Which orbitals give the best lower bound from a few operators: 6 electrons in 6 orbitals of ZnH₃⁻ with its Zn–H4 bond stretched to 2.10 Å

ZnH₃⁻, trigonal planar at the metal, with its Zn–H4 bond stretched from 1.58 to 2.10 Å. Bond lengths in Å: Zn–H3 1.58. We keep 6 electrons in 6 delocalized RHF/def2-SVP orbitals, named by their main parts, and freeze the other 28. Filled in the mean field: 1 = d(Zn), 2 = σ(Zn–H3) + σ(Zn–H4), 3 = σ(Zn–H4). Empty: 4 = p(Zn), 5 = σ*(Zn–H4) + σ*(Zn–H3), 6 = σ*(Zn–H4) − σ*(Zn–H3).

Let a_p and b_p remove an up and a down electron from orbital p, and E_pq = a_p†a_q + b_p†b_q. Then H = Σ h_pq E_pq + ½ Σ (pq|rs) (E_pq E_rs − δ_qr E_ps) is defined by these rounded integrals, with h_pq = h_qp and (pq|rs) = (qp|rs) = (rs|pq). Any others are set to zero. That can drop small repulsion integrals, apart from their mean field, which we add to h. With that and the rounding, this H is only a model of the active space. Energies are in millihartree.
h11 = −2929, h22 = −1811, h33 = −1531, h44 = −1429, h55 = −1369, h66 = −1176, h12 = −30, h13 = 67, h16 = −88, h23 = 52, h25 = −79, h26 = −28, h35 = −72, h36 = 34, h56 = 58
(11|11) = 1116, (11|22) = 357, (11|33) = 280, (11|44) = 408, (11|55) = 373, (11|66) = 386, (22|22) = 446, (22|33) = 250, (22|44) = 284, (22|55) = 299, (22|66) = 411, (33|33) = 421, (33|44) = 242, (33|55) = 371, (33|66) = 254, (44|44) = 363, (44|55) = 295, (44|66) = 300, (55|55) = 391, (55|66) = 297, (66|66) = 423
(12|12) = 10, (13|13) = 7, (14|14) = 4, (15|15) = 5, (16|16) = 11, (23|23) = 66, (24|24) = 25, (25|25) = 41, (26|26) = 79, (34|34) = 7, (35|35) = 84, (36|36) = 27, (45|45) = 30, (46|46) = 21, (56|56) = 49
(11|12) = 42, (11|13) = −64, (11|16) = 66, (11|23) = −20, (11|25) = 45, (11|26) = −20, (11|35) = 49, (11|36) = 16, (11|56) = −9, (22|12) = −24, (22|16) = −5, (22|23) = −84, (22|25) = −31, (22|26) = 78, (22|35) = 40, (22|36) = −41, (22|56) = −69, (33|12) = 6, (33|13) = 9, (33|16) = 7, (33|23) = 68, (33|25) = −13, (33|35) = −87, (33|36) = −26, (33|56) = 42, (44|12) = 9, (44|13) = −10, (44|16) = 8, (44|23) = −8, (44|25) = 27, (44|26) = −16, (44|35) = 30, (44|36) = 13, (44|56) = −4, (55|16) = 12, (55|23) = 36, (55|25) = 10, (55|35) = −41, (55|36) = −23, (55|56) = 15, (66|12) = −12, (66|13) = −4, (66|16) = −8, (66|23) = −70, (66|25) = −35, (66|26) = 74, (66|35) = 38, (66|36) = −31, (66|56) = −52
(12|13) = −5, (12|23) = 13, (12|25) = 5, (12|26) = −14, (12|36) = 8, (12|56) = 14, (13|16) = −4, (13|25) = −4, (13|26) = 6, (13|35) = −5, (13|36) = −4, (14|24) = 5, (14|45) = 5, (15|26) = 4, (16|23) = 8, (16|25) = 11, (16|26) = −8, (23|25) = 19, (23|26) = −38, (23|35) = −46, (23|36) = 9, (23|56) = 45, (24|45) = 21, (24|46) = −17, (25|26) = −33, (25|35) = 17, (25|36) = 20, (25|56) = 6, (26|35) = 20, (26|36) = −30, (26|56) = −40, (34|45) = 10, (34|46) = 4, (35|36) = 18, (35|56) = −37, (36|56) = 15, (45|46) = −8

E₀ is the lowest energy of this finite-basis H for 6 electrons with total spin 0. ⟨H⟩ is linear in the moments γ_pq = ⟨E_pq⟩ and Γ(pq|rs) = ⟨E_pq E_rs⟩ − δ_qr γ_ps, the spin-free one- and two-electron reduced density matrices (RDMs). As H is real, we can take the state to be real, with γ_pq = γ_qp and Γ(pq|rs) = Γ(rs|pq) = Γ(qp|sr). Minimizing ⟨H⟩ over all values of the moments that meet a chosen set of necessary conditions is a semidefinite program, and gives a lower bound (the variational 2-RDM method, or bootstrap).

Our operators are the excitations E_pq, the triplet excitations M_pq = √6 b_p†a_q, the singlet pairs S_pq = b_q a_p + b_p a_q, the triplet pairs T_pq = √6 a_q a_p, the hole pairs S† and T†, and c_p = √2 a_p and c†. The square roots only clear fractions. Averaging a state over all directions of its spin leaves γ and Γ unchanged, so we always do so, for trial states too. Then γ and Γ determine the averages of our operators' products. Normal ordering gives
⟨E_pq†E_rs⟩ = δ_pr γ_qs + Γ(qp|rs)
⟨M_pq†M_rs⟩ = 3δ_pr γ_qs − Γ(qp|rs) − 2Γ(qs|rp)
⟨S_pq†S_rs⟩ = Γ(pr|qs) + Γ(ps|qr)

The N-representability conditions that we impose are:
- Sum rules, two for the number of electrons and one for the total spin: Σ γ_pp = 6, Σ_r Γ(pq|rr) = 5γ_pq and Σ_r Γ(pr|rq) = −γ_pq.
- Box bounds: 0 ≤ γ_pp ≤ 2, 0 ≤ Γ(pp|qq) ≤ 4, and any other γ is within ±1 and Γ within ±2.
- ⟨A†A⟩ ≥ 0 for each single operator A above.
- The square O†O has ⟨O†O⟩ ≥ 0 for every real combination O of the operators in a chosen basis, so that their moment matrix ⟨A†B⟩ is positive semidefinite. It has a block for each type of operator, and the constant 1 counts as type E. Complete blocks give the P (S, T), Q (S†, T†) and G (E, M) conditions.

This H is small enough to diagonalize, so we do that first. To make a trial state, we take the main kets of the exact lowest state, and optimize and round their amplitudes. This trial state, which we don't normalize, gives an upper bound. In its kets, pq creates the singlet pair a_p†b_q† + a_q†b_p†, and pp creates a_p†b_p†.
ψ = 500|11 22 33⟩ − 46|11 22 55⟩ − 28|11 33 66⟩ − 17|11 33 55⟩ + 14|11 33 56⟩ − 12|11 23 66⟩ − 12|11 33 44⟩ − 10|11 22 66⟩ + 10|11 23 55⟩ − 9|11 22 56⟩ + 9|11 23 56⟩ + 4|11 22 35⟩ + 4|11 55 66⟩ − 4|16 25 33⟩ + 3|11 25 33⟩ + 3|12 33 44⟩ − 2|12 33 66⟩ − 2|15 26 33⟩ − 2|22 33 66⟩ − |11 25 44⟩
Its energy is U ≈ −7198.244, and its correlation energy, counted from its first ket, is 21. The orbitals hold 2.00, 1.98, 1.98, 0.00, 0.02 and 0.01 electrons, each rounded separately. By the gap we mean U minus the lower bound, and by a gain or loss a rise or fall of the lower bound. We also solve with complete blocks beforehand, and use that bound and E₀ to judge our progress and decide when to stop.

We start with these operators in the basis:
Complete blocks: S†, T†
The bound is then −7814.

A complete block is the same condition in any orbitals, but a few operators are not, and nor are the box bounds. We add up to 22 operators in these orbitals, and then start again in localized orbitals that span the same space. To set that budget, we made a first run in each set of orbitals, not shown here. Each could go past 10 operators while its gap was still large, but had to stop once it had 22 or more. They added 22 and 22 respectively, and both were cut off with their gaps still large. We took the smallest number, but at least 10. At each step we look for single operators or small groups that would rule out the current minimizer, and shortlist them, mainly by cheap estimates that use ψ. We try each candidate by solving again, and keep the one that raises the bound most per operator. Those that we show or work through are picked afterwards: the winner, and a sample that favours large gains and violations. Choices are made before rounding, and ties or very near ties are broken arbitrarily. Gains, losses and computed bounds follow from the rounded gaps, so a very small gain or loss shows as zero. Moments, matrix entries, weights and other diagnostics are each rounded from unrounded values, so they can disagree in the last digits, or show as zero when small. Numbers are computed in floating point unless they are called proved. Proved bounds are rounded outwards, and the windows between them come from the printed numbers, as do percentages. By the minimizer we mean the optimal moments, taken near their analytic centre if they aren't unique.

In tables, O combines the new operators, and perhaps some already in the basis, so that its square has a negative average at the minimizer.

Steps 1 to 8, showing only what we keep:
step | gap | add | O | ⟨O†O⟩ | in ψ | gain
1 | 616 | M55, M56 | M55 − M56 | −8.4 | 0.06 | 171
2 | 445 | M52 | M56 + 0.5 M52 | −1.8 | 1.5 | 67
3 | 378 | M65 | M56 − M65 | −10 | 0.1 | 41
4 | 337 | M35 | M35 + M55 | −3.1 | 0.08 | 32
5 | 305 | M66 | M65 + M66 | −5.3 | 0.09 | 52
6 | 253.1 | M26 | M26 + 0.9 M65 | −3.1 | 0.08 | 50.1
7 | 203.0 | M36 | M36 + 0.7 M55 − 0.7 M56 | −4.6 | 0.04 | 55.4
8 | 147.6 | M25 | M25 + 0.8 M66 | −0.92 | 0.023 | 20.2

The dual solution is a certificate: it writes ⟨H⟩ as the bound plus nonnegative terms, such as weighted squares. A term's slack is its value in ψ, so the slacks add up to the gap and show where the bound, or ψ, falls short. In a tight certificate, an operator's square can therefore have a large weight only if the operator nearly annihilates ψ. A certificate's split into squares isn't unique, so squares that we quote in different places can come from different splits. If a square averages to −v at the minimizer, forcing it up to zero should raise the bound by about kv²/2, where k is its stiffness. A new operator often gains more than that, since it allows other squares too. One extra solve gives the stiffness of every square: 1/k = gᵀ(∇²Φ)⁻¹g, where g is the gradient of that average with respect to the independent moments, and Φ = −μ Σ log det is the interior-point solver's barrier, summed over the blocks and scalar inequalities, at the central path's point with μ = gap/200.

Step 9. The gap is 127.4. We try 22 candidates, and show 10.
Terms with most slack, taking at most one from each block: the square of S22† + 0.82 S44† + 0.76 S55† + 0.62 S66† + … with weight 13 has 75.
(a) The minimizer has Γ(45|45) = −1.38 (0.00 in ψ; coefficient 30 in ⟨H⟩, counting every term with this moment), Γ(46|46) = −0.77 (0.00 in ψ; coefficient 21 in ⟨H⟩), Γ(44|44) = 0, Γ(55|55) = 0.01, Γ(56|56) = −0.06 and Γ(66|66) = 0.02. For O = S44 + 0.9 S55 + 0.5 S66,
⟨O†O⟩ = 2Γ(44|44) + 1.62Γ(55|55) + 0.5Γ(66|66) + 3.6Γ(45|45) + 2Γ(46|46) + 1.8Γ(56|56) = 0.00 + 0.02 + 0.01 − 4.97 − 1.54 − 0.11 = −6.59, against 0.06 in ψ.
Adding S44, S55 and S66 would give the enlarged matrix the lowest eigenvalue −3.2, whose eigenvector's square has stiffness 21, which suggests a gain of 108. They gain 33.9.
(b) The minimizer has Γ(45|45) = −1.38 (0.00 in ψ; coefficient 30 in ⟨H⟩). For A = M45 and B = M54,
⟨A†A⟩ = 3γ55 − 2Γ(44|55) − Γ(45|54) = 0
⟨A†B⟩ = −3Γ(45|45) = 4.15, ⟨B†B⟩ = 3γ44 − 2Γ(44|55) − Γ(45|54) = 0.11
So O = A − B has ⟨O†O⟩ = −8.2, against 0.09 in ψ.
Adding M45 and M54 would give eigenvalue −4.1 and stiffness 4.2, so we expect 35. They gain 20.1, though neither helps alone.
(c) The minimizer has Γ(24|45) = −0.23 (0.00 in ψ; coefficient 42 in ⟨H⟩), γ44 = 0.14, γ55 = 0.10, Γ(22|55) = 0.10, Γ(25|44) = −0.03 and Γ(25|52) = −0.01. For O = M25 − 0.7 M44,
⟨O†O⟩ = [3γ55 − 2Γ(22|55) − Γ(25|52)] + 0.49[3γ44 − 3Γ(44|44)] + 1.4[2Γ(24|45) + Γ(25|44)] = 0.11 + 0.21 − 0.69 = −0.37, against 0.016 in ψ.
Adding M44 would give eigenvalue −0.40 and stiffness 49, so we expect 3.9. It gains 7.9.
Gains from other candidates: E45 and E54 → 17.8; M12 → 1.8; M13 → 1.2; M33 → 6.4; M53 → 6.8; M62 → 5.4; S44 and S55 → 20.3.
We keep S44, S55 and S66. Since S55 takes an electron from the nearly empty orbital 5, it nearly annihilates ψ, and its square averages to only 0.041 there. The new certificate has S55 in the square of S55 + 0.98 S66 + 0.2 S44, with weight 31, and its cross terms with S55 supply 24 of the coefficient 30 of Γ(45|45) in ⟨H⟩.

Step 10. The gap is 93.5. We try 30 candidates, and show 12.
Slack in each block or other part of the certificate, leaving out any that rounds to zero: single operators 4, M 6, S 3, S† 76, T† 5.
(a) The minimizer has Γ(35|35) = −0.43 (−0.18 in ψ; coefficient 84 in ⟨H⟩), γ35 = 0.21 (0.01 in ψ; coefficient −144 in ⟨H⟩), Γ(35|55) = 0.078 (0.00 in ψ; coefficient −82 in ⟨H⟩), γ33 = 1.78, γ55 = 0.105, Γ(33|55) = 0, Γ(35|53) = 0 and Γ(55|55) = 0.04. For O = M35 + 0.8 M55 − 0.3 M53,
⟨O†O⟩ = [3γ55 − 2Γ(33|55) − Γ(35|53)] + 0.64[3γ55 − 3Γ(55|55)] + 0.09[3γ33 − 2Γ(33|55) − Γ(35|53)] − 4.8Γ(35|55) + 1.8Γ(35|35) − 0.48[3γ35 − 3Γ(35|55)] = 0.32 + 0.12 + 0.48 − 0.37 − 0.77 − 0.19 = −0.41, against 0.26 in ψ.
Adding M53 would give eigenvalue −0.36 and stiffness 75, so we expect 4.9. It gains 11.6.
(b) The minimizer has γ26 = −0.14 (0.00 in ψ; coefficient −56 in ⟨H⟩) and γ22 = 1.79 (1.98 in ψ). For A = M56, B = M32, C = M35 and D = M36,
⟨A†A⟩ = 3γ66 − 2Γ(55|66) − Γ(56|65) = 0.15
⟨A†B⟩ = −Γ(23|56) − 2Γ(26|53) = 0.16, ⟨B†B⟩ = 3γ22 − 2Γ(22|33) − Γ(23|32) = 0.27
⟨A†C⟩ = −3Γ(35|65) = −0.11, ⟨B†C⟩ = 3γ25 − Γ(23|35) − 2Γ(25|33) = 0.09, ⟨C†C⟩ = 3γ55 − 2Γ(33|55) − Γ(35|53) = 0.32
⟨A†D⟩ = −2Γ(35|66) − Γ(36|65) = 0.04, ⟨B†D⟩ = 3γ26 − Γ(23|36) − 2Γ(26|33) = −0.15, ⟨C†D⟩ = 3γ56 − 2Γ(33|56) − Γ(35|63) = 0.18, ⟨D†D⟩ = 3γ66 − 2Γ(33|66) − Γ(36|63) = 0.27
So O = A − 0.9B + 0.8C − 0.8D has ⟨O†O⟩ = −0.36, against 0.10 in ψ.
Adding M32 would give eigenvalue −0.12 and stiffness 33, so we expect 0.2. It gains 2.2.
Gains from other candidates: E24, E46 and E54 → 9.8; E45 and E64 → 4.4; M11 → 1.4; M44 → 9.2; M46 and M54 → 6.0; M61 → 1.0; S25 → 4.5; S26 → 11.3; S33 → 10.9; S56 → 6.0.
We keep M53. The new certificate has M53 in the square of M35 + 0.81 M56 + 0.8 M66 − 0.25 M53 + …, with weight 20, and its cross terms with M53 supply 31 of the coefficient 84 of Γ(35|35) in ⟨H⟩.

Step 11. The gap is 81.9. We try 30 candidates, and show 8.
Terms with most slack: the square of S22† + 0.57 S25† − 0.56 S23† + 0.53 S35† + … with weight 26 has 28.
The off-diagonal moments that lower the minimizer's energy most, relative to ψ, are Γ(22|36) = 0.31 (0.00 in ψ; coefficient −82 in ⟨H⟩), Γ(22|26) = −0.16 (0.00 in ψ; coefficient 156 in ⟨H⟩), Γ(22|56) = 0.17 (0.01 in ψ; coefficient −138 in ⟨H⟩) and Γ(23|66) = 0.15 (0.01 in ψ; coefficient −140 in ⟨H⟩).
add | lowest eigenvector of the enlarged matrix | eigenvalue −v | eigenvector's square in ψ | k | kv²/2 | gain
E24, E45, E64 | 0.7 E45 − 0.7 E64 + 0.3 E24 | −0.78 | 0.013 | 36 | 11 | 8.7
M32 | 0.7 M32 − 0.4 M35 − 0.4 M56 + 0.3 M36 + … | −0.18 | 0.033 | 36 | 0.6 | 3.0
M44 | 0.6 M44 + 0.4 M26 − 0.4 M25 − 0.4 M35 + … | −0.47 | 0.013 | 49 | 5.4 | 10.9
M45, M64 | 0.7 M45 + 0.7 M64 | −2.3 | 0.04 | 3.3 | 8.7 | 5.8
S15 | 0.8 S44 + 0.6 S15 + 0.1 S55 + 0.05 S66 | −0.18 | 0.012 | 58 | 0.9 | 1.2
S26 | 0.7 S26 − 0.6 S44 + 0.4 S66 + 0.2 S55 | −0.33 | 0.005 | 58 | 3.2 | 15.3
S36 | 0.7 S36 − 0.7 S44 − 0.3 S66 − 0.2 S55 | −0.25 | 0.011 | 25 | 0.8 | 4.1
S56 | 0.7 S44 − 0.7 S56 + 0.03 S66 + … | −1.6 | 0.01 | 7.6 | 10 | 6.1
We keep S26. Since S26 takes an electron from the nearly empty orbital 6, it nearly annihilates ψ, and its square averages to only 0.0032 there. The new certificate has S26 in the square of S26 + 0.56 S66 + 0.33 S55 − 0.07 S44, with weight 96, and its cross terms with S26 supply −26 of the coefficient −34 of Γ(24|64) in ⟨H⟩.

Step 12. The gap is 66.6. We try 30 candidates, and show 9.
Slack by part: box bounds 1, single operators 4, M 7, S 2, S† 50, T† 3.
(a) The minimizer has Γ(26|36) = 0.27 (0.05 in ψ; coefficient −60 in ⟨H⟩), Γ(22|36) = 0.36 (0.00 in ψ; coefficient −82 in ⟨H⟩), Γ(22|33) = 3.59, Γ(22|66) = 0.01, Γ(23|32) = −1.81, Γ(23|62) = −0.12, Γ(26|62) = 0.01, Γ(26|66) = −0.020 and Γ(66|66) = 0.05. For O = S66 + 0.9 S26 − 0.4 S23,
⟨O†O⟩ = 2Γ(66|66) + 0.81[Γ(22|66) + Γ(26|62)] + 0.16[Γ(22|33) + Γ(23|32)] + 3.6Γ(26|66) − 1.6Γ(26|36) − 0.72[Γ(22|36) + Γ(23|62)] = 0.10 + 0.02 + 0.28 − 0.07 − 0.43 − 0.17 = −0.27, against 0.26 in ψ.
Adding S23 would give eigenvalue −0.19 and stiffness 150, so we expect 2.7. It gains 7.2.
(b) The minimizer has Γ(45|46) = 0.91 (0.00 in ψ; coefficient −16 in ⟨H⟩), Γ(44|44) = 0.01, Γ(55|66) = 0.04 and Γ(56|65) = −0.02. For O = S44 − S56,
⟨O†O⟩ = 2Γ(44|44) + [Γ(55|66) + Γ(56|65)] − 4Γ(45|46) = 0.02 + 0.02 − 3.64 = −3.60, against 0.01 in ψ.
Adding S56 would give eigenvalue −1.8 and stiffness 6.4, so we expect 10. It gains 8.5.
(c) The minimizer has γ44 = 0.15, γ66 = 0.07, Γ(45|54) = −0.02 and Γ(46|64) = −0.07. For O = E46 − 0.9 E54,
⟨O†O⟩ = [γ66 + Γ(46|64)] + 0.81[γ44 + Γ(45|54)] − 1.8Γ(45|46) = 0.00 + 0.11 − 1.64 = −1.53, against 0.02 in ψ.
Adding E46 and E54 would give eigenvalue −0.85 and stiffness 25, so we expect 9.0. They gain 5.6.
Gains from other candidates: M15 → 1.9; M33 → 4.0; M44 → 6.9; M46 and M54 → 6.5; S16 → 1.8; T26 and T35 → 4.3.
We keep S56.

Step 13. The gap is 58.1. We try 30 candidates.
Off the diagonal, the energy is lowered most by Γ(22|26) = −0.16 (0.00 in ψ; coefficient 156 in ⟨H⟩), Γ(22|56) = 0.18 (0.01 in ψ; coefficient −138 in ⟨H⟩) and Γ(33|35) = 0.15 (0.02 in ψ; coefficient −174 in ⟨H⟩).
As a check, we then solve for each operator not yet in block M, with these gains: M11 → 0.9; M12 → 1.1; M13 → 1.3; M14 → 0.0; M15 → 1.3; M16 → 2.1; M21 → 0.2; M22 → 4.1; M23 → 2.2; M24 → 0.0; M31 → 0.2; M32 → 2.7; M33 → 4.1; M34 → 0.0; M41 → 0.0; M42 → 0.0; M43 → 0.0; M44 → 7.8; M45 → 0.0; M46 → 0.0; M51 → 0.5; M54 → 0.0; M61 → 0.3; M62 → 6.1; M63 → 3.9; M64 → 0.0.
And for each not yet in block S: S11 → 0.0; S12 → 0.2; S13 → 0.2; S14 → 0.0; S15 → 0.6; S16 → 1.1; S22 → 8.6; S23 → 8.1; S24 → 0.0; S25 → 12.5; S33 → 7.2; S34 → 0.0; S35 → 9.9; S36 → 5.7; S45 → 0.0; S46 → 0.0.
The best of these is also the best of our candidates. We keep S25.

Steps 14 to 19, showing only what we keep:
step | gap | add | O | ⟨O†O⟩ | in ψ | gain
14 | 45.6 | S22 | S66 + 0.8 S26 + 0.7 S55 + 0.3 S22 | −0.27 | 0.22 | 10.6
15 | 35.0 | S33 | S66 + 0.9 S55 + 0.3 S33 | −0.22 | 0.18 | 11.1
16 | 23.92 | S23 | S66 − 0.5 S44 − 0.2 S23 | −0.089 | 0.055 | 8.23
17 | 15.69 | S35 | S35 + 0.9 S44 | −0.49 | 0.008 | 3.75
18 | 11.94 | M16 | M16 + M66 | −0.62 | 0.011 | 2.27
19 | 9.67 | S36 | S36 + 0.9 S44 | −0.36 | 0.012 | 2.03

With 22 operators added, the bound is −7205.88 and the gap is 7.64.

The sum-of-squares certificate for the conditions that we chose, rounded to rational numbers and verified in exact arithmetic, proves E₀ ≥ −7205.89. These are some of its main squares:
weight | operator | slack
146 | S56 − 0.66 S66 − 0.44 S26 + 0.26 S55 + … | 0.2
94 | S22† + 0.52 S26† − 0.39 S25† − 0.35 S23† + … | 0.5
85 | S55 + 0.7 S66 − 0.45 S35 − 0.4 S36 + … | 0.2

With the trial state, we have proved −7205.89 ≤ E₀ ≤ −7198.24, a window of 7.65, or 36% of ψ's correlation energy. Our earlier diagonalization gave E₀ ≈ −7198.35, so the lower bound is off by 7.54 and the upper by 0.11.

Now take localized orbitals. In terms of the first set of orbitals χ, they are:
1 = d(Zn) ≈ 0.99χ1 + 0.08χ2 − 0.07χ3
2 = σ(Zn–H3) ≈ −0.10χ1 + 0.94χ2 − 0.33χ3
3 = σ(Zn–H4) ≈ 0.33χ2 + 0.94χ3
4 = p(Zn) ≈ χ4
5 = σ*(Zn–H4) ≈ 0.87χ5 + 0.50χ6
6 = σ*(Zn–H3) ≈ 0.50χ5 − 0.87χ6
The integrals are rounded afresh, so E₀ may change a little:
h11 = −2931, h22 = −1814, h33 = −1529, h44 = −1429, h55 = −1272, h66 = −1273, h12 = 67, h13 = −2, h15 = −52, h16 = 76, h23 = −48, h25 = −56, h26 = 2, h35 = −72, h36 = −64, h56 = −115
(11|11) = 1129, (11|22) = 353, (11|33) = 274, (11|44) = 409, (11|55) = 369, (11|66) = 388, (22|22) = 525, (22|33) = 186, (22|44) = 284, (22|55) = 248, (22|66) = 476, (33|33) = 479, (33|44) = 241, (33|55) = 397, (33|66) = 216, (44|44) = 363, (44|55) = 293, (44|66) = 302, (55|55) = 393, (55|66) = 272, (66|66) = 472
(12|12) = 4, (14|14) = 4, (15|15) = 7, (16|16) = 8, (23|23) = 2, (24|24) = 20, (25|25) = 14, (26|26) = 114, (34|34) = 11, (35|35) = 93, (36|36) = 11, (45|45) = 22, (46|46) = 30, (56|56) = 24
(11|12) = −15, (11|13) = −15, (11|15) = 35, (11|16) = −53, (11|23) = 12, (11|25) = 6, (11|26) = 42, (11|35) = 58, (11|36) = 21, (22|12) = −11, (22|13) = −4, (22|15) = −6, (22|16) = −6, (22|23) = −7, (22|25) = 3, (22|26) = −120, (22|35) = 27, (22|36) = 30, (22|56) = −22, (33|12) = −3, (33|13) = 6, (33|15) = 13, (33|16) = −5, (33|25) = 23, (33|26) = 21, (33|35) = −97, (33|36) = −26, (33|56) = 39, (44|15) = 5, (44|16) = −3, (44|23) = 7, (44|25) = 3, (44|26) = 25, (44|35) = 36, (44|36) = 12, (55|12) = −2, (55|13) = 3, (55|15) = 10, (55|16) = −5, (55|23) = 3, (55|25) = 13, (55|26) = 20, (55|35) = −50, (55|36) = −10, (55|56) = 21, (66|12) = −10, (66|13) = −3, (66|15) = −2, (66|16) = −7, (66|23) = −3, (66|25) = 11, (66|26) = −108, (66|35) = 28, (66|36) = 27, (66|56) = −16
(12|16) = 4, (12|25) = −4, (12|26) = 2, (12|36) = −2, (12|56) = −3, (14|24) = 5, (14|34) = 3, (14|45) = 3, (14|46) = 7, (15|16) = −3, (15|25) = 4, (15|26) = 2, (15|35) = 2, (15|56) = 5, (16|25) = −4, (16|26) = −3, (16|35) = −2, (16|36) = −2, (16|56) = −5, (23|25) = 3, (23|26) = 10, (23|35) = 6, (23|36) = 2, (23|56) = 5, (24|34) = 8, (24|45) = 6, (24|46) = 23, (25|26) = −4, (25|35) = −2, (25|36) = 3, (25|56) = 13, (26|35) = 4, (26|36) = −6, (26|56) = 18, (34|45) = 14, (34|46) = 10, (35|36) = 20, (35|56) = −11, (36|56) = 2, (45|46) = 8

As before, we first diagonalize H, solve with complete blocks, and make a trial state:
ψ = 200|11 22 33⟩ − 20|11 22 55⟩ − 18|11 33 66⟩ − 5|11 22 56⟩ − 3|11 33 44⟩ + 2|11 22 35⟩ − 2|11 22 44⟩ − 2|11 22 66⟩ + 2|11 23 44⟩ + 2|11 55 66⟩ − |11 23 66⟩ − |11 33 55⟩ + |12 33 44⟩ + |16 25 33⟩
Its energy is U ≈ −7196.244, and its correlation energy, counted from its first ket, is 21. The orbitals hold 2.00, 1.98, 1.98, 0.00, 0.02 and 0.02 electrons.

With the same starting basis, the bound is −7647.

Steps 1 to 3, showing only what we keep:
step | gap | add | O | ⟨O†O⟩ | in ψ | gain
1 | 451 | E65, E66 | E65 − E66 | −4.5 | 0.04 | 148
2 | 303 | E26 | E26 − E66 | −1.4 | 0.05 | 87
3 | 215.7 | E22 | E65 − 0.4 E22 | −0.59 | 0.65 | 24.4

Step 4. The gap is 191.3. We try 30 candidates, and show 6.
Slack by part: single operators 2, E 14, S† 166, T† 9.
Terms with most slack: the square of S66† + 0.96 S22† + 0.9 S55† + 0.89 S44† + … with weight 8.6 has 88.
Off the diagonal, the energy is lowered most by γ56 = 0.27 (0.01 in ψ; coefficient −230 in ⟨H⟩), Γ(35|55) = 0.56 (0.00 in ψ; coefficient −100 in ⟨H⟩) and Γ(33|35) = 0.24 (0.02 in ψ; coefficient −194 in ⟨H⟩).
add | eigenvector | −v | in ψ | k | kv²/2 | gain
E35, E55 | 0.6 E35 − 0.5 E55 + 0.4 E66 − 0.3 E26 + … | −1.0 | 0.03 | 38 | 19 | 39.1
E53 | 0.8 E66 − 0.4 E26 − 0.3 E65 + 0.3 E53 + … | −0.16 | 0.20 | 120 | 1.5 | 3.4
E56 | 0.7 E56 + 0.7 E65 − 0.2 E22 + 0.2 E66 + … | −0.79 | 0.15 | 11 | 3.4 | 4.4
M35, M55 | 0.7 M35 + 0.7 M55 | −1.5 | 0.04 | 27 | 30 | 27.4
S35, S55 | 0.7 S35 − 0.7 S55 | −1.1 | 0.02 | 73 | 44 | 37.7
S44, S55, S66 | 0.6 S44 + 0.6 S55 + 0.6 S66 | −3.2 | 0.03 | 20 | 102 | 30.9
We keep E35 and E55.

Step 5. The gap is 152.2. We try 26 candidates, and show 10.
add | eigenvector | −v | in ψ | k | kv²/2 | gain
E25 | 0.7 E25 − 0.6 E66 + 0.2 E26 − 0.2 E65 + … | −0.21 | 0.028 | 31 | 0.7 | 1.3
E33 | 0.5 E35 − 0.5 E33 − 0.4 E55 + 0.4 E22 + … | −0.11 | 0.011 | 230 | 1.4 | 6.2
E45, E46 | 0.7 E46 − 0.7 E45 | −1.4 | 0.01 | 15 | 15 | 10.3
E53 | 0.7 E35 − 0.6 E55 − 0.3 E65 + 0.3 E53 + … | −0.15 | 0.093 | 470 | 5.3 | 10.3
E56 | 0.7 E56 + 0.5 E65 − 0.3 E55 + 0.3 E66 + … | −0.80 | 0.17 | 23 | 7.4 | 10.7
E62 | 0.7 E26 + 0.5 E65 − 0.4 E66 + 0.2 E62 + … | −0.10 | 0.10 | 300 | 1.5 | 7.7
M46, M64 | 0.7 M46 − 0.7 M64 | −3.1 | 0.04 | 1.7 | 8.2 | 4.8
S25, S26 | 0.7 S26 − 0.7 S25 | −0.39 | 0.006 | 250 | 19 | 12.9
S44, S55, S66 | 0.7 S44 + 0.6 S66 + 0.5 S55 | −3.0 | 0.03 | 10 | 45 | 22.2
T25, T26 | 0.7 T26 − 0.7 T25 | −1.1 | 0.01 | 34 | 21 | 13.3
We keep E56, which moves an electron from σ*(Zn–H3) to σ*(Zn–H4). The new certificate has E56 in the square of E56 − 0.4 E55 + 0.29 E66 + 0.09 E65 + …, with weight 27, and its cross terms with E56 supply 4.8 of the coefficient 24 of Γ(56|56) in ⟨H⟩.

Step 6. The gap is 141.5. We try 25 candidates, and show 11.
Terms with most slack: the square of S22† + 0.9 S66† + 0.9 S44† + 0.6 S55† + … with weight 11 has 79.
(a) The minimizer has Γ(22|56) = 0.40 (0.01 in ψ; coefficient −44 in ⟨H⟩). For A = E65, B = E66, C = E22 and D = 1,
⟨A†A⟩ = γ55 + Γ(56|65) = 0.15
⟨A†B⟩ = γ56 + Γ(56|66) = 0.116, ⟨B†B⟩ = γ66 + Γ(66|66) = 0.18
⟨A†C⟩ = Γ(22|56) = 0.403, ⟨B†C⟩ = Γ(22|66) = 0.004, ⟨C†C⟩ = γ22 + Γ(22|22) = 3.75
⟨A†D⟩ = γ56 = 0.173, ⟨B†D⟩ = γ66 = 0.092, ⟨C†D⟩ = γ22 = 1.883, ⟨D†D⟩ = 1
So O = A − B − 0.7C + 1.2D has ⟨O†O⟩ = −0.15, against 0.056 in ψ.
Adding the constant would give eigenvalue −0.055 and stiffness 1100, so we expect 1.7. It gains 13.6.
(b) The minimizer has Γ(46|46) = −1.35 (0.00 in ψ; coefficient 30 in ⟨H⟩), Γ(44|44) = 0 and Γ(66|66) = 0.09. For O = S44 + S66,
⟨O†O⟩ = 2Γ(44|44) + 2Γ(66|66) + 4Γ(46|46) = 0.00 + 0.18 − 5.40 = −5.22, against 0.05 in ψ.
Adding S44 and S66 would give eigenvalue −2.6 and stiffness 10, so we expect 34. They gain 15.8.
Gains from other candidates: E11 → 9.0; E15 → 1.3; E32 → 0.6; E33 → 9.2; E51 → 1.9; E53 → 11.1; E62 → 9.7; M46 and M64 → 14.9; S44, S55 and S66 → 26.5.
We keep the constant.

Step 7. The gap is 127.9. We try 26 candidates, and show 7.
Off the diagonal, the energy is lowered most by Γ(46|46) = −1.37 (0.00 in ψ; coefficient 30 in ⟨H⟩), Γ(33|35) = 0.19 (0.02 in ψ; coefficient −194 in ⟨H⟩) and γ56 = 0.12 (0.01 in ψ; coefficient −230 in ⟨H⟩).
add | eigenvector | −v | in ψ | k | kv²/2 | gain
E15 | 0.7 E15 − 0.5 E66 + 0.3 E55 + 0.2 E26 + … | −0.11 | 0.014 | 83 | 0.5 | 1.3
E36 | 0.7 E36 − 0.6 E55 + 0.2 E66 − 0.2 E65 + … | −0.42 | 0.021 | 86 | 7.6 | 9.6
E46, E64 | 0.7 E46 + 0.7 E64 | −1.4 | 0.01 | 25 | 25 | 16.2
E53 | 0.7 E35 − 0.5 E55 − 0.4 E26 + 0.3 E53 + … | −0.16 | 0.11 | 350 | 4.5 | 9.8
M45, M46, M54, M64 | 0.6 M64 − 0.6 M46 + 0.4 M54 − 0.3 M45 | −5.0 | 0.04 | 7.2 | 90 | 44.2
M46, M64 | 0.7 M46 − 0.7 M64 | −4.0 | 0.04 | 2.9 | 23 | 15.4
S44, S55, S66 | 0.7 S44 + 0.6 S66 + 0.3 S55 | −3.1 | 0.03 | 10 | 48 | 24.7
We keep M45, M46, M54 and M64.

Step 8. The gap is 83.7. We try 30 candidates, and show 7.
Off the diagonal, the energy is lowered most by Γ(33|35) = 0.25 (0.02 in ψ; coefficient −194 in ⟨H⟩), γ56 = 0.15 (0.01 in ψ; coefficient −230 in ⟨H⟩), Γ(26|26) = −0.47 (−0.18 in ψ; coefficient 114 in ⟨H⟩) and γ35 = 0.23 (0.02 in ψ; coefficient −144 in ⟨H⟩).
add | eigenvector | −v | in ψ | k | kv²/2 | gain
E13 | 0.7 E13 − 0.5 E26 + 0.5 E65 − 0.2 E66 + … | −0.028 | 0.011 | 410 | 0.2 | 1.0
E36 | 0.8 E36 − 0.5 E55 + 0.3 E66 − 0.2 E26 + … | −0.39 | 0.017 | 110 | 8.4 | 10.9
E53 | 0.7 E35 − 0.5 E55 + 0.3 E53 − 0.2 E26 + … | −0.18 | 0.12 | 420 | 6.8 | 12.3
E62 | 0.8 E26 − 0.3 E66 − 0.3 E35 + 0.2 E62 + … | −0.11 | 0.063 | 540 | 3.3 | 12.8
M14 | 0.8 M14 − 0.5 M46 − 0.3 M45 + 0.1 M54 + … | −0.21 | 0.026 | 20 | 0.4 | 0.6
M34 | 0.7 M34 − 0.5 M54 − 0.3 M46 − 0.2 M64 + … | −0.77 | 0.008 | 16 | 4.7 | 6.5
T35, T56 | 0.7 T35 + 0.7 T56 | −0.45 | 0.001 | 69 | 7.0 | 7.2
We keep E62, which moves an electron from σ(Zn–H3) to σ*(Zn–H3). To see why E26 and E62 go together, note that E26|11 33 66⟩ = E62|11 22 33⟩. These kets have amplitudes −18 and 200 in ψ, so they cancel in E26 + 0.09 E62. Its square averages to 0.00012 in ψ, against 0.016 for E26 alone. The new certificate has E62 in the square of E26 − 0.93 E66 + 0.18 E62 + 1.15 + …, with weight 125, and its cross terms with E62 supply 44 of the coefficient 114 of Γ(26|26) in ⟨H⟩.

Steps 9 to 17, showing only what we keep:
step | gap | add | O | ⟨O†O⟩ | in ψ | gain
9 | 70.9 | E53 | E35 − 0.8 E55 + 0.4 E53 | −0.25 | 0.20 | 12.4
10 | 58.5 | E36 | E36 − 0.8 E55 | −0.54 | 0.029 | 12.7
11 | 45.8 | E25 | E25 + 0.9 E56 | −0.25 | 0.016 | 8.5
12 | 37.3 | E33 | E26 − 0.5 E22 + 0.5 E33 + 0.2 E62 | −0.060 | 0.044 | 7.1
13 | 30.2 | M24 | M24 − M46 | −1.4 | 0.06 | 7.9
14 | 22.28 | M34 | M34 − M45 | −1.0 | 0.06 | 4.96
15 | 17.32 | E15 | E15 − 0.9 E66 | −0.17 | 0.028 | 1.79
16 | 15.53 | E16 | E16 − 0.7 E56 − 0.7 E65 | −0.18 | 0.023 | 1.93
17 | 13.60 | M14 | M14 − 0.9 M46 | −0.51 | 0.043 | 1.22

With 22 operators added, the bound is −7208.62 and the gap is 12.38.

The sum-of-squares certificate for the conditions that we chose, rounded to rational numbers and verified in exact arithmetic, proves E₀ ≥ −7208.63. These are some of its main squares:
weight | operator | slack
227 | E26 − 0.52 E66 − 0.42 E22 + 0.69 + … | 1.0
193 | E35 − 0.41 E55 − 0.4 E33 + 0.76 + … | 0.6
93 | S33† − 0.3 S35† − 0.12 S36† + 0.12 S55† + … | 1.0
The sum E22 + E66 counts the electrons in σ(Zn–H3) and σ*(Zn–H3) together, and that number fluctuates much less than its parts: its variance is 0.0029 in ψ, against 0.034 for E66 alone.

With the trial state, we have proved −7208.63 ≤ E₀ ≤ −7196.24, a window of 12.39, or 59% of ψ's correlation energy. Our earlier diagonalization gave E₀ ≈ −7196.58, so the lower bound is off by 12.05 and the upper by 0.34.

Each set of orbitals has its own trial state, and complete blocks would leave them gaps of 0.758 and 1.030. So to compare them, we give how far each gap is above that:
operators added, at most | delocalized orbitals | localized orbitals
0 | 615 | 450
4 | 336 | 190.3
9 | 126.6 | 126.9
13 | 81.1 | 69.9
18 | 23.16 | 21.25
22 | 6.88 | 11.35